How small can Au⁷⁺ be?

The gold ion Au⁷⁺ has 72 electrons and a fixed nucleus, with H = Σᵢ(−½∇ᵢ² − 79/rᵢ) + W (continuum, nonrelativistic, atomic units), where W sums 1/rᵢⱼ over 2556 pairs. What do bounds on energies prove about ⟨Σrᵢ⟩, ⟨Σrᵢ²⟩ and ⟨Σ1/rᵢ²⟩ in an exact ground state, of energy E?

Bounds are rounded outwards (lower ones down, upper ones up), as are the two percentages that pin ⟨Σ1/rᵢ²⟩. The gap and percentages come from the printed numbers.

The Hartree–Fock determinant [Xe] 4f¹⁴ 5d⁴ ⁵D gives E ≤ −17852. So for an observable A and any number t, a lower bound L on H + tA gives, in the ground state, t⟨A⟩ ≥ L − E ≥ L + 17852. Smearing the 72 electrons to Gaussians of width s lowers their repulsion, and their difference from a screening charge (charges q shaped like exp(−r²/a²)) has a positive Coulomb energy. Dropping that square gives Onsager's inequality W ≥ Σᵢu(rᵢ) − D, with u(r) = maxₛ[Σq erf(r/√(a² + s²))/r − 1/(√(2π)s)] and D = ΣΣqq′/√(π(a² + a′²)). That leaves independent electrons, whose lowest levels we add up. At t = 0, (q, a) = (3.7, 0.027), (14.7, 0.099), (32.3, 0.31), (20.8, 0.78) gives D ≤ 6768.04 (the unrounded sum of self-energies near 202, 871, 1343, 221 and cross terms near 598, 433, 111, 1646, 439, 903). At a few radii, with one term for each Gaussian and the smeared electron's self-energy last, adding the terms as rounded:

r | best s | u(r) | screened charge 79 − ru
0.01 | 0.014 | 132 + 165 + 117 + 30 − 28 = 416 | 74.8
0.03 | 0.018 | 100 + 160 + 117 + 30 − 22 = 385 | 67.5
0.1 | 0.038 | 36.9 + 120.2 + 112.8 + 29.9 − 10.5 = 289.3 | 50.1
0.3 | 0.090 | 12.3 + 48.9 + 87.3 + 28.5 − 4.4 = 172.6 | 27.2
1 | 0.32 | 3.70 + 14.70 + 32.25 + 18.86 − 1.25 = 68.26 | 10.7
3 | 1.2 | 1.23 + 4.90 + 10.76 + 6.91 − 0.33 = 23.47 | 8.6

Lower bounds on the filled levels of −½∇² − 79/r + u are 1s² −2718.01, 2s² −462.43, 2p⁶ −446.52, 3s² −113.60, 3p⁶ −105.73, 3d¹⁰ −90.64, 4s² −28.45, 4p⁶ −24.96, 4d¹⁰ −18.42, 4f¹⁴ −9.56, 5s² −8.05, 5p⁶ −6.83, 5d⁴ −4.76, so E ≥ −11408.80 − 6768.04 ≥ −18177. That gap, 325 or 1.8% of the upper bound's size, gets divided by t, so t can't be small, while a large t distorts the atom.

The virial theorem puts the kinetic energy at T ≤ 18177. Hardy's inequality gives ⟨Σ1/rᵢ²⟩ ≤ 8T ≤ 145416. Filling oscillator shells, 2 × 1.5 + 6 × 2.5 + 12 × 3.5 + 20 × 4.5 + 30 × 5.5 + 2 × 6.5 = 328, gives ⟨Σrᵢ²⟩ ≥ 328²/2T ≥ 2.9. Filling hydrogenic ones gives ⟨Σ1/rᵢ⟩ ≤ 2√((2/2 + 8/8 + 18/18 + 32/32 + 12/50)T) ≤ 556, so ⟨Σrᵢ⟩ ≥ 72²/556 ≥ 9.3. Adding tA to the one-electron potential, and refitting the screening, gives, around the best t:

A | t | L | ⟨A⟩
Σ1/rᵢ² | −0.02 | −18898 | ≤ 52300
Σ1/rᵢ² | −0.05 | −20308 | ≤ 49120
Σ1/rᵢ² | −0.1 | −24937 | ≤ 70850
Σ1/rᵢ² | 0.03 | −17298 | ≥ 18466
Σ1/rᵢ² | 0.07 | −16372 | ≥ 21142
Σ1/rᵢ² | 0.15 | −15010 | ≥ 18946
Σrᵢ | 50 | −16847 | ≥ 20.1
Σrᵢ | 100 | −15686 | ≥ 21.6
Σrᵢ | 200 | −13600 | ≥ 21.2
Σrᵢ² | 50 | −17457 | ≥ 7.9
Σrᵢ² | 100 | −16927 | ≥ 9.2
Σrᵢ² | 200 | −16090 | ≥ 8.8

With the term 100r², (q, a) = (2, 0.02), (7.7, 0.061), (18, 0.16), (44, 0.38) gives D ≤ 8165.62 and, per electron, the lower bounds 1s² −2682.39, 2s² −429.79, 2p⁶ −413.40, 3s² −83.39, 3p⁶ −75.43, 3d¹⁰ −60.14, 4s² 5.93, 4p⁶ 9.44, 4d¹⁰ 15.86, 4f¹⁴ 23.79, 5s² 47.96, 5p⁶ 49.72, 5d⁴ 52.59, so H + tA ≥ −8760.76 − 8165.62 ≥ −16927. Hence ⟨Σrᵢ²⟩ ≥ (−16927 + 17852)/100 ≥ 9.2.

With the term 100r, (q, a) = (2.6, 0.022), (10.2, 0.074), (23, 0.2), (35.9, 0.41) gives D ≤ 8247.73 and, per electron, the lower bounds 1s² −2675.66, 2s² −419.15, 2p⁶ −403.65, 3s² −66.38, 3p⁶ −58.91, 3d¹⁰ −44.75, 4s² 28.13, 4p⁶ 31.52, 4d¹⁰ 37.70, 4f¹⁴ 45.38, 5s² 68.41, 5p⁶ 70.11, 5d⁴ 72.96, so H + tA ≥ −7438.22 − 8247.73 ≥ −15686. Hence ⟨Σrᵢ⟩ ≥ (−15686 + 17852)/100 ≥ 21.6.

The term −0.05/r² lowers the effective l of s states to √(¼ − 0.1) − ½ = −0.11. Then (q, a) = (3.3, 0.022), (13.7, 0.089), (30.2, 0.28), (24.2, 0.71) gives D ≤ 6943.35 and, per electron, the lower bounds 1s² −3536.59, 2s² −541.96, 2p⁶ −463.46, 3s² −130.16, 3p⁶ −108.47, 3d¹⁰ −90.89, 4s² −32.42, 4p⁶ −25.44, 4d¹⁰ −18.28, 4f¹⁴ −9.19, 5s² −8.84, 5p⁶ −6.85, 5d⁴ −4.69, so H + tA ≥ −13364.38 − 6943.35 ≥ −20308. Hence ⟨Σ1/rᵢ²⟩ ≤ (−20308 + 17852)/(−0.05) ≤ 49120.

For comparison, per electron in the determinant's (not canonical) orbitals:

subshell | ⟨1/r²⟩ | ⟨r⟩ | ⟨r²⟩
1s | 12338 | 0.0192 | 0.000491
2s | 1381 | 0.0806 | 0.00762
2p | 461 | 0.0682 | 0.00562
3s | 314 | 0.203 | 0.0471
3p | 105 | 0.194 | 0.0434
3d | 61.0 | 0.169 | 0.0334
4s | 79.1 | 0.447 | 0.225
4p | 26.1 | 0.452 | 0.231
4d | 14.1 | 0.460 | 0.244
4f | 7.84 | 0.481 | 0.277
5s | 16.2 | 1.00 | 1.12
5p | 5.15 | 1.07 | 1.28
5d | 2.33 | 1.25 | 1.77
sum over all 72 | 32710 | 32.2 | 25.9

So ⟨Σ1/rᵢ²⟩, of which 1s supplies 75%, is pinned between 64% and 151% of the determinant's value. The bound on ⟨Σrᵢ⟩ reaches 67% (from T alone, 29%), and that on ⟨Σrᵢ²⟩, of which 5p supplies 30%, reaches 36% (from T alone, 11%). Neither gets an upper bound, since for t < 0 the energy is unbounded below.